Temple's bound by hand for the lowest S level of charges −3, −1, +6 with masses 8, 1, 72

Particles 1, 2 and 3 have charges −3, −1, +6 and masses 8, 1, 72, and move in continuous space. With ħ = 1,
H = p₁²/16 + p₂²/2 + p₃²/144 − 18/r₁ − 6/r₂ + 3/r₁₂,
where r₁ and r₂ are measured from particle 3 and p₃ = −p₁ − p₂.
The S sector has L = 0 and even parity. Its continuum starts at E∞ = −1166.4, the 1s energy of the pair (1, 3), whose reduced mass is 7.2. Enclose its lowest level E₁ with a single exponential, relative to the binding energy B = E∞ − E₁.

Bounds are rounded outwards (lower ones down, upper ones up). Gaps and the final percentages come from the printed numbers.

Removing the recoil. Particle 3's kinetic energy and a share of particle 1's attraction form a hydrogenic problem, so p₃²/144 − 1.8/r₁ ≥ −72 × 1.8²/2. That leaves an atom with a fixed centre:
H ≥ H′ = p₁²/16 + p₂²/2 − 16.2/r₁ − 6/r₂ + 3/r₁₂ − 116.64

The next level. Removing the positive term 3/r₁₂ lowers the first levels to −1184.4 (1s1s), −1170.9 (1s2s), −1168.4 (1s3s) and −1167.525 (1s4s). On 1s1s, 1s2s and 1s3s, r₁₂ has the matrix D ≈ [0.25036, −0.093042, −0.040556; −0.093042, 1.0001, −0.30849; −0.040556, −0.30849, 2.2500], and by Cauchy–Schwarz 1/r₁₂ is at least the operator that is D⁻¹ on them and 0 elsewhere (Bazley's projection). Adding 3D⁻¹ to their energies gives [−1171.8728, 1.2896, 0.4026; 1.2896, −1167.6351, 0.4709; 0.4026, 0.4709, −1166.9948], with eigenvalues −1172.247, −1167.708 and −1166.548. 1s4s and the higher states stay put, so, rounding down, E₂ ≥ −1167.71. With no level in between, (H − E₁)(H + 1167.71) ≥ 0, which is Temple's E₁ ≥ ⟨H⟩ − σ²/(−1167.71 − ⟨H⟩) for a state with ⟨H⟩ < −1167.71 and variance σ².

An uncorrelated function. Take φ = exp(−129.6r₁ − r₂), with θᵢ the angle at particle i:
Hφ/φ ≈ −1166.9069 − 359/(72r₂) + 3/r₁₂ − 1.8 cos θ₃.
Here ⟨1/r₂⟩ = 1, ⟨1/r₁₂⟩ ≈ 0.9999 and ⟨cos θ₃⟩ = 0, so ⟨H⟩ ≈ −1166.9069 − 4.9861 + 2.9997 = −1168.8933, which rounds up to −1168.893. Also ⟨1/r₁₂²⟩ ≈ 1.998, ⟨1/r₂²⟩ = 2, ⟨1/(r₂r₁₂)⟩ ≈ 1.977, ⟨cos² θ₃⟩ = 1/3 and ⟨cos θ₃/r₁₂⟩ ≈ 0.007540. The covariances of 1/r₂, 1/r₁₂ and cos θ₃ are
[1.00, 0.977, 0; 0.977, 0.998, 0.00754; 0, 0.00754, 0.333].
Weighted by the coefficients in Hφ/φ, the diagonal gives 24.86 + 8.98 + 1.08 and the cross terms −29.31, so σ² ≈ 5.61. Subtracting 5.61/1.183 gives −1173.64 ≤ E₁ ≤ −1168.893.

A correlated function. Take φ = exp(−129.6r₁ − 0.8r₂ − 0.1r₁₂):
Hφ/φ ≈ −1166.7301 − 467/(90r₂) + 3.1125/r₁₂ − 1.62 cos θ₁ − 0.08 cos θ₂ − 1.44 cos θ₃.
Here ⟨1/r₂⟩ ≈ 0.9000, ⟨1/r₁₂⟩ ≈ 0.8999, ⟨cos θ₁⟩ ≈ 0.006172, ⟨cos θ₂⟩ ≈ 0.9999 and ⟨cos θ₃⟩ ≈ 7.715e-4, so ⟨H⟩ ≈ −1166.7301 − 4.6700 + 2.8009 − 0.0100 − 0.0800 − 0.0011 = −1168.6903, which rounds up to −1168.69. The covariances of 1/r₂, 1/r₁₂, cos θ₁, cos θ₂ and cos θ₃ are
[0.8099, 0.7934, 0.006122, −5.633e-4, −4.347e-7; 0.7934, 0.8090, −3.471e-6, −5.622e-4, 0.006122; 0.006122, −3.471e-6, 0.3333, −4.338e-6, −0.3333; −5.633e-4, −5.622e-4, −4.338e-6, 2.599e-6, −4.347e-6; −4.347e-7, 0.006122, −0.3333, −4.347e-6, 0.3333].
Weighted by the coefficients in Hφ/φ, the diagonal gives 21.8062 + 7.8373 + 0.8747 + 0.00000002 + 0.6911 and the cross terms −27.1346, so σ² ≈ 4.075. Subtracting 4.075/0.98 gives −1172.85 ≤ E₁ ≤ −1168.69.

For scale, a separate calculation with 111 Hylleraas terms gives −1170.85404 ≤ E₁ ≤ −1170.85305, whose upper end gives B ≈ 4.45. These are several choices of exp(−αr₁ − βr₂ + γr₁₂), some tuned on a coarse grid:
choice | α, β, γ | E₁ ≤ | σ² | E₁ ≥ | gap/B
hydrogenic | 129.6, 5.9178…, 0 | −1166.46 | 328 | none, as ⟨H⟩ > −1167.71 | –
tuned for ⟨H⟩ at γ = 0 | 129.6, 3, 0 | −1170.846 | 17.35 | −1176.38 | 1.2
tuned for Temple at γ = 0 | 129.6, 1, 0 | −1168.893 | 5.61 | −1173.64 | 1.1
tuned for ⟨H⟩ | 129.6, 2.8, −0.2 | −1170.85 | 11.5 | −1174.52 | 0.82
tuned for Temple | 129.6, 0.8, −0.1 | −1168.69 | 4.075 | −1172.85 | 0.93
exact cusps | 129.6, 5.9178…, 8/3 | −1170.20 | 964 | −1558 | 87

One more term, ψ = (1 + t f) exp(−129.6r₁ − 0.8r₂ − 0.1r₁₂), with t chosen for the lower bound:
f | t | E₁ ≤ | σ² | E₁ ≥ | gap/B
r₂² | −0.022 | −1168.84 | 4.46 | −1172.79 | 0.89
The table leaves out f = r₁₂, r₁₂², r₁r₂ cos θ₃, (r₁ − r₂)², r₁r₂, r₁, r₂ and (r₁₂ − r₂), each of which removes under 3% of the lower bound's error. For f = r₂², in Lehmann's form, E₁ ≥ −1167.71 + ‖(H + 1167.71)ψ‖²/⟨ψ|H + 1167.71|ψ⟩ ≈ −1167.71 − (5.036 + 6.895t + 35.78t²)/(0.9801 + 0.2957t − 16.89t²), which at t = −0.022 is at least −1172.79.

Measured from −1170.85305, that function's upper bound is 45% of B higher and its lower bound 44% lower, against 300% without repulsion. Bazley's small matrix itself gives E₁ ≥ −1172.25, which is 31% lower, and so beats every Temple bound from these one- and two-term functions.